Casimir bounds for V₇ as a 7-site fragment of the face-centred cubic lattice

All 7 sites are V⁴⁺ (s = 1/2). H = Σ J Sᵢ·Sⱼ over 9 bonds (model values, cm⁻¹):
J = 120 on 1–2, 2–4, 2–5, 3–4, 3–5, 4–5, 5–6, 5–7, 6–7
Bound E₀, the lowest of its 128 energies, by splitting H into solvable pieces.

Bounds are rounded outwards (lower ones down, upper ones up). Gaps, the slack and its shares come from the printed numbers.

If H is a sum of pieces, E₀ is at least the sum of their lowest eigenvalues. S(A) sums the spins on the sites A, so S(A)² = Σ s(s+1) + 2Σ Sᵢ·Sⱼ. Two such spins of sizes a and b, coupled to c (written a ⊗ b → c), have S(A)·S(B) = [c(c+1) − a(a+1) − b(b+1)]/2. Images are under (6 7).

Minimizing each bond, E₀ ≥ −9×120×(1/2)×(1/2 + 1) = −810. That would need S₅·S(2,3,4,6,7) = −5×0.75 = −3.75, below its minimum −1.75.

A star is a site with some of its neighbours. A linear program shares the couplings among stars:
  60 S₅·S(3,4,6,7) ≥ −60×(1/2)×(2 + 1) = −90
  120 S₂·S(1,4,5) ≥ −120×(1/2)×(3/2 + 1) = −150
  60 S₃·S(4,5) ≥ −60×(1/2)×(1 + 1) = −60
  60 S₄·S(3,5) ≥ −60×(1/2)×(1 + 1) = −60
  60 S₆·S(5,7) ≥ −60×(1/2)×(1 + 1) = −60; likewise S₇·S(5,6)
Pairs in several pieces get their full J: 2×60 = 120 on 3–4, 3–5, 4–5, 5–6, 6–7 (and pairs equivalent by symmetry). So E₀ ≥ −90 − 150 − 60 − 60 − 2×60 = −480. No weights do better: ⟨Sᵢ·Sⱼ⟩ = −0.75 on 1–2, 6–7; −0.25 on 2–4, 2–5, 5–6, 5–7; −0.5 on 3–4, 3–5, 4–5 obeys all such inequalities at this energy. But it makes S(3,4,5)² = 2.25 + 2×(−3×0.5) = −0.75, below its minimum 0.75.

Adding triangles:
  120 S₂·S(1,4,5) ≥ −120×(1/2)×(3/2 + 1) = −150
  60 S(3,4,5)² ≥ 60×(1/2)×(3/2) = 45
  60 S(5,6,7)² ≥ 60×(1/2)×(3/2) = 45
Subtract the squares' s(s+1) terms, 360×0.75 = 270. So E₀ ≥ −150 + 45 + 45 − 270 = −330. Bicliques such as S(2,3)·S(4,5) gain nothing.

Any state's mean energy bounds E₀ from above. A collinear state with 2, 3, 6 down frustrates 4–5, 5–7 and gives −7×30 + 2×30 = −150. In a coupled state Sᵢ acts as gᵢS(A) (projection theorem), with g = 1 at first. Joining A to B adds the energy K times the product S(A)·S(B), where K = Σ J gᵢgⱼ over the bonds between them:
  Align S(4,5) to 1: g = 1/2, inner bonds 120×0.25 = 30.
  S₃ with S(4,5), 1/2 ⊗ 1 → 1/2: product (0.75 − 0.75 − 2)/2 = −1, K = 2×120×(1/2) = 120, energy −120; g scales by (0.75 − 1)/0.75 = −1/3 and 4/3.
  S₁ with S(3,4,5), 1/2 ⊗ 1/2 → 1: product (2 − 0.75 − 0.75)/2 = 0.25, K = 0, energy 0; g scales by 1/2 and 1/2.
  S₆ with S₇, 1/2 ⊗ 1/2 → 0: product (0 − 0.75 − 0.75)/2 = −0.75, K = 120, energy −90.
  S(1,3,4,5) with S₂, 1 ⊗ 1/2 → 1/2: product (0.75 − 2 − 0.75)/2 = −1, K = 120×(1/2) + 2×120×(1/3) = 140, energy −140.
So E₀ ≤ 30 − 120 − 90 − 140 = −320, with S = 1/2 carried by S(1…5).

method | certified E₀ | relative gap to −324.192
9 bonds | ≥ −810.00 | 150%
+ 37 stars | ≥ −480.00 | 48%
+ 3 triangles | ≥ −330.00 | 1.8%
+ 1 biclique | ≥ −330.00 | 1.8%
+ mixtures of S(A)², S(B)², S(A)·S(B) (<0.1 s) | ≥ −330.00 | 1.8%
SDP, ⟨O†O⟩ ≥ 0 for O linear in the spins (16 moments, <0.1 s) | ≥ −495.01 | 53%
SDP, O quadratic (81 moments, <0.1 s) | ≥ −324.193 | <0.001%
collinear | ≤ −150.00 | 54%
coupled | ≤ −320.00 | 1.3%
diagonalization (blocks ≤ 14, <0.1 s) | −324.193 to −324.192 | 0

Uncertified ⟨Sᵢ·Sⱼ⟩, averaged over images, in the ground state (coupled state in brackets): −0.415 (−0.500) on 1–2, −0.400 (−0.333) on 2–4, −0.400 (−0.333) on 2–5, −0.493 (−0.500) on 3–4, −0.493 (−0.500) on 3–5, 0.250 (0.250) on 4–5, 0.000 (0.000) on 5–6, −0.750 (−0.750) on 6–7. The last split's slack, −324.192 + 330 = 5.808, divides among its pieces by how far their means in that state (from unrounded correlations) exceed their minima:
piece | mean | minimum | share with images
120 S₂·S(1,4,5) | −145.77 | −150 | 73%
60 S(3,4,5)² | 46.57 | 45 | 27%
60 S(5,6,7)² | 45 | 45 | 0%

Diagonalization finds S = 1/2 for the ground state. It puts other total spins, led by 3/2, above −244.53, so at least 79.662 cm⁻¹ higher.